Symmetry sectors of spinless fermions on the complete graph of five sites

The bonds ⟨ij⟩ are 1–2, 1–3, 1–4, 1–5, 2–3, 2–4, 2–5, 3–4, 3–5, 4–5. N fermions have H = Σ [V nᵢnⱼ − t(cᵢ†cⱼ + cⱼ†cᵢ)]. Enclose the lowest eigenvalue E₀, and find its symmetry, for
  (a) N = 2; t = −1; V = −2
  (b) N = 2; t = 1; V = 3
  (c) N = 2; t = 1; V = 6
  (d) N = 2; t = 3; V = 2

(a) Label each site by its occupation, and order the creation operators by site. A symmetry relabels them, and reordering gives a sign. Split the 10 states by their signs under the site swap (1 2)(3 4) and the site swap (1 3)(2 4). In a sector, the amplitudes of a few configurations fix the rest, and each row below gives Hψ at one of them.

Sector (+ +), on 10001: one level, 1.

Sector (+ −), on 10100, 10010, 10001: [[−2, 2, 2], [2, −2, 2], [1, 1, −3]]. Its characteristic polynomial is x³ + 7x² + 8x − 16 = (x − 1)(x + 4)². The lowest root is −4.

Sector (− +), on 11000, 10010, 10001: [[−2, 2, 2], [2, −2, 2], [1, 1, −3]]. Its polynomial is that of (+ −).

Sector (− −), on 11000, 10100, 10001: [[−2, 2, 2], [2, −2, 2], [1, 1, −3]]. Its polynomial is that of (+ −).

So E₀ = −4, in sectors (+ −), (− +) and (− −). Every level of the other sector is at least 5.00 higher. A bound from the fully symmetric sector alone would have been false.

(b) Split the 10 states by their signs under the site swap (1 2)(3 4) and the site swap (1 3)(2 4).

Sector (+ +), on 10001: one level, 0.

Sector (+ −), on 10100, 10010, 10001: [[3, −2, −2], [−2, 3, −2], [−1, −1, 4]]. Its polynomial is x³ − 10x² + 25x = x(x − 5)². The lowest root is 0.

Sector (− +), on 11000, 10010, 10001: [[3, −2, −2], [−2, 3, −2], [−1, −1, 4]]. Its polynomial is that of (+ −).

Sector (− −), on 11000, 10100, 10001: [[3, −2, −2], [−2, 3, −2], [−1, −1, 4]]. Its polynomial is that of (+ −).

So E₀ = 0, in sectors (+ +), (+ −), (− +) and (− −).

(c) Split the 10 states by their signs under the site swap (1 2)(3 4) and the site swap (1 3)(2 4).

Sector (+ +), on 10001: one level, 3.

Sector (+ −), on 10100, 10010, 10001: [[6, −2, −2], [−2, 6, −2], [−1, −1, 7]]. Its polynomial is x³ − 19x² + 112x − 192 = (x − 8)²(x − 3). The lowest root is 3.

Sector (− +), on 11000, 10010, 10001: [[6, −2, −2], [−2, 6, −2], [−1, −1, 7]]. Its polynomial is that of (+ −).

Sector (− −), on 11000, 10100, 10001: [[6, −2, −2], [−2, 6, −2], [−1, −1, 7]]. Its polynomial is that of (+ −).

So E₀ = 3, in sectors (+ +), (+ −), (− +) and (− −).

(d) Split the 10 states by their signs under the site swap (1 2)(3 4) and the site swap (1 3)(2 4).

Sector (+ +), on 10001: one level, −7.

Sector (+ −), on 10100, 10010, 10001: [[2, −6, −6], [−6, 2, −6], [−3, −3, 5]]. Its polynomial is x³ − 9x² − 48x + 448 = (x − 8)²(x + 7). The lowest root is −7.

Sector (− +), on 11000, 10010, 10001: [[2, −6, −6], [−6, 2, −6], [−3, −3, 5]]. Its polynomial is that of (+ −).

Sector (− −), on 11000, 10100, 10001: [[2, −6, −6], [−6, 2, −6], [−3, −3, 5]]. Its polynomial is that of (+ −).

So E₀ = −7, in sectors (+ +), (+ −), (− +) and (− −).